The 5gφ level of AlH¹³⁺ at R = 0.6 bohr

An electron in ℝ³ has H = −½Δ − 13/r_A − 1/r_B in atomic units, with A and B fixed 0.6 apart. In ξ = (r_A+r_B)/0.6 and η = (r_B−r_A)/0.6, 5gφ has axial angular momentum m = 3, no node in ξ and one node in η. We enclose the 5gφ eigenvalue E.

Bounds are rounded outwards (lower ones down, upper ones up). Gaps and percentages come from the printed numbers, unless stated otherwise.

At R = 0 the level is the 5g state of charge 14, at −98/25. 4fφ and 5gφ never cross, so at large R they end at −169/32 (n = 4 on A) and −169/50 (n = 5 on A), 5gφ with parabolic numbers n₁ = 0, n₂ = 1. The united-atom series −98/25 + (1274/61875)R² estimates −3.9126, without proof.

With E = −(50/9)p², 2r_Ar_B(H−E) splits into
X = −∂(ξ²−1)∂ + 9/(ξ²−1) + p²(ξ²−1) − 8.4ξ on ξ > 1 and Y = −∂(1−η²)∂ + 9/(1−η²) + p²(1−η²) − 7.2η on |η| < 1.
Let α be X's lowest eigenvalue, and β Y's second. Both grow with p, and they cancel at the p of 5gφ. So any p and λ with α ≥ λ ≥ −β prove E ≥ −(50/9)p², and the reverse inequalities prove the reverse.

For a lower bound take p = 0.84 and λ = −20.35, and put ν = 8.4/2p = 5 and x = 1.68(ξ−1). Expand in Laguerre functions, f = x^(3/2) e^(−x/2) Σ cₖLₖ⁽³⁾(x), whose squared norms go as the binomials C(k+3,3). X is the diagonal 3.36(k+2) − ν(ν−1) − 8.4, plus D†D with D = x d/dx + x/2 − 4, minus 7.56/(x+3.36). D†D is a sum of squares that link neighbouring k. The last term is −9/4 plus more squares, since f²x/(x+3.36) is the minimum of (f−d)² + xd²/3.36 over a second series d with coefficients dₖ. Dropping the squares that reach k ≥ 3 can only lower X + 20.35. It leaves a diagonal tail ≥ 6.50 and this form, exact in the proof and rounded here:
−3.58c₀² − 0.88c₁² + 31.4c₂² + (2.5c₀ + 4c₁)² + 4(1.5c₁ + 5c₂)² + 2.25(c₀ − d₀)² + 9(c₁ − d₁)² + 22.5(c₂ − d₂)² + 2.679(d₀ − d₁)² + 13.39(d₁ − d₂)².
Gaussian elimination, here and below on the exact form, gives the pivots 4.93 (d₀), 3.89 (c₀), 23.2 (d₁), 5.95 (c₁), 26.3 (d₂), 1.60 (c₂). Each negative one counts an eigenvalue under λ, and with no negative pivot, α ≥ −20.35.

On series Σ (2l+1)uₗPₗ⁽³⁾(η) of associated Legendre functions, Y − 20.35 has the form Σ C(l+3,6)[(2l+1)(l²+l−27.55)uₗ² + 7.2(l+4)(uₗ−uₗ₊₁)² + 0.7056(l+4)(l+5)(uₗ−uₗ₊₂)²/(2l+3)]. Dropping the squares that reach l ≥ 8 leaves a tail ≥ 44.45 and this symmetric 5×5 band matrix:
l | diagonal | to l+1 | to l+2 | pivot
3 | −54.06 | −50.4 | −4.390 | −54.1
4 | 10.28 | −403.2 | −32.33 | 57.3
5 | 3113 | −1814 | −136.8 | 332
6 | 23674 | −6048 | – | 11135
7 | 95802 | – | – | 91486
With one negative pivot, β ≥ 20.35 and E ≥ −(50/9)(0.84)² ≥ −3.920.

For an upper bound keep every square, but set the coefficients with k ≥ 3 or l ≥ 8 to zero, which can only raise α and β. At p = 0.835, λ = −20.5 and ν = 840/167, X + 20.5 gives
−3.740c₀² − 1.601c₁² + 29.40c₂² + (2.530c₀ + 4c₁)² + 4(1.530c₁ + 5c₂)² + 10(0.5299c₂)² + 2.25(c₀ − d₀)² + 9(c₁ − d₁)² + 22.5(c₂ − d₂)² + 2.695(d₀ − d₁)² + 13.47(d₁ − d₂)² + 40.42d₂²,
which is about −4.9 at (d₀, c₀, d₁, c₁, d₂, c₂) = (4, 9, −1, −4, 0, 1), so α < −20.5. Y − 20.5 gives Σ C(l+3,6)[(2l+1)(l²+l−27.7)uₗ² + 7.2(l+4)(uₗ−uₗ₊₁)² + 0.697225(l+4)(l+5)(uₗ−uₗ₊₂)²/(2l+3)]:
l | diagonal | to l+1 | to l+2 | pivot
3 | −55.16 | −50.4 | −4.338 | −55.2
4 | 0.4456 | −403.2 | −31.95 | 46.5
5 | 3065 | −1814 | −135.2 | −362
6 | 23939 | −6048 | – | 35960
7 | 113097 | – | – | 112376
With 2 negative pivots, β < 20.5 and E < −3.873.

Keeping N Laguerre and L Legendre terms, and tuning p, gives these bounds on E. The spreads are the distances between the two bounds on α, and on β, at the true p.
N | L | α spread | β spread | lower | upper | gap/(−E) | time
0 | 0 | – | – | −6.65 | none | – | 4 ms
2 | 3 | 1 | 1 | −4.21 | −3.80 | 10% | 6 ms
3 | 5 | 0.01 | 0.001 | −3.9125 | −3.9102 | 0.059% | 7 ms
4 | 5 | 7×10⁻⁵ | 0.001 | −3.91151 | −3.91132 | 0.0049% | 6 ms
4 | 7 | 7×10⁻⁵ | 8×10⁻⁸ | −3.911342 | −3.911329 | 0.00033% | 9 ms
5 | 7 | 3×10⁻⁶ | 8×10⁻⁸ | −3.91133664 | −3.91133618 | 1.2×10⁻⁵% | 9 ms
6 | 7 | 2×10⁻⁷ | 8×10⁻⁸ | −3.911336455 | −3.911336409 | 1.2×10⁻⁶% | 9 ms
The first row, with no squares, solves 8p + 4.2/p − 17.64/p² = −2.15. With long cuts but one whole group of squares omitted, the bound is −5.57 without 7.2(1−η) (42% too low), −4.32 without D†D (10% too low), −4.18 without the differences of the dₖ (6.9% too low) and −4.004 without p²(1−η²) (2.4% too low). The estimate −3.9126 was 0.032% too low.

Uncertified, the eigenfunctions of X and Y for 5gφ have ⟨ξ⟩ = 5.500, ⟨ξ²⟩ = 33.35, ⟨η⟩ = 0.038 and ⟨η²⟩ = 0.259. So ⟨1/r_A⟩ = (10/3)(5.500 + 0.038)/(33.35 − 0.259) = 0.558, ⟨1/r_B⟩ = (10/3)(5.500 − 0.038)/(33.35 − 0.259) = 0.550. Their unrounded values give ⟨−½Δ⟩ = 3.89 and, by the virial theorem, dE/dR = 0.032.

Changing the number of η nodes from 1, cuts that reach a gap of 0.01% before rounding give:
level | ξ, η nodes | p | N | L | E
4fφ | 0, 0 | 1.0 | 3 | 5 | [−6.0324, −6.0321]
5gφ | 0, 1 | 0.84 | 4 | 5 | [−3.9116, −3.9113]
6hφ | 0, 2 | 0.70 | 5 | 6 | [−2.7228, −2.7226]
7iφ | 0, 3 | 0.60 | 5 | 7 | [−2.0009, −2.0008]
8kφ | 0, 4 | 0.53 | 6 | 8 | [−1.5319, −1.5317]